The saturation field of the Kondo lattice model on the chain

Spin-½ electrons move on an infinite one-dimensional lattice. Each site i also has a localized spin ½, labelled i′. The bonds are j–(j+1). Each site has two bonds.

  H = −Σ_bonds t T_ij + Σ_sites J_K S_i·S_i′,

with T_ij = Σ_σ (c†_iσ c_jσ + h.c.), n_i = n_i↑ + n_i↓ and S_i the spin at i. Here t = 1 and J_K = 0.5. There is n = 1 electron per site. A field adds −ω times the total Sᶻ. What is the least ω = ω_c at which the state with all spins up is a ground state?

Bounds are rounded outwards (lower ones down, upper ones up), and Lanczos's values of Δ up. Percentages come from the printed bounds.

A lower bound on ω_c. The polarized state cannot hop, and is an eigenstate of H with energy 0.125 per site. If one flipped spin changes H by Δ, a dilute gas of them wins for ω < −Δ. Apply S⁻_i, summed over the cells R with phase exp(ikR) at k = π. Lanczos's recursion from this state has the diagonal elements −0.25, −0.25, −0.25, −0.25, −0.25 and squared couplings 8.0625, 512/129, 520/129, 258/65. Two vectors give Δ = −0.25 − √(0 + 8.0625) ≤ −3.0894, and further ones −3.7186, −3.9497 and −4.0572.
A larger basis has every configuration, up to translation, that H reaches in a few steps from a flip within one site. With 26 of them, the lowest Δ is about −0.500 at k = 0, −1.283 at π/6, −2.238 at π/3, −3.060 at π/2, −3.690 at 2π/3, −4.087 at 5π/6 and −4.222 at π. At k = π the proved bounds are:
steps | configurations | ω_c is at least
1 | 4 | 3.0894
2 | 6 | 3.7201
3 | 8 | 3.9497
4 | 10 | 4.0575
6 | 14 | 4.1520
9 | 20 | 4.2023
12 | 26 | 4.2220
The flip can also fall apart. A hole at k = π changes H by at most −2.1250, and a distant down electron at k = 0 by at most −2.1250, so ω_c ≥ 4.25, which is better.

An upper bound. Spread the terms of one cell of H − ωSᶻ over equivalent places in a cluster operator h. The whole is then a positive sum of symmetric copies of h, so if all spins up is lowest in each, it is an exact ground state. The table has the least ω for which this was proved, with each type of term's total shared equally and with the shares optimized.
row | sites | bonds | equal weights | optimized | excess over 4.25 | seconds
(a) | 0 1 | 1 | 4.258 | 4.258 | 0.19% | <0.1
(b) | 0 1 2 | 2 | 4.499 | 4.256 | 0.14% | 0.2
(c) | 0 1 2 3 | 3 | 4.570 | 4.254 | 0.094% | 0.5

Row (a), with sites numbered from 1 as listed, has bonds 12. At ω = 4.26, take
  h = −T_12 + 0.5(S_1·S_1′ + S_2·S_2′)/2 − 4.26(Sᶻ_1 + Sᶻ_2)/2 − 4.26(Sᶻ_1′ + Sᶻ_2′)/2.
All spins up has −4.135. With Sᶻ lower by ½, 1, 3/2, … the lowest levels exceed that by about 0.003, 0.001, 1.94, 2.12, 4.07, 4.26, 6.39, 8.52. So ω_c ≤ 4.26. The table's 4.258 has a separate certificate, not shown, with less rounded coefficients.

Result: 4.25 ≤ ω_c ≤ 4.254. So no larger complex can lie more than 0.004 per flip below the best of the trial states. The upper bound comes from row (c), by a separate certificate that is not shown.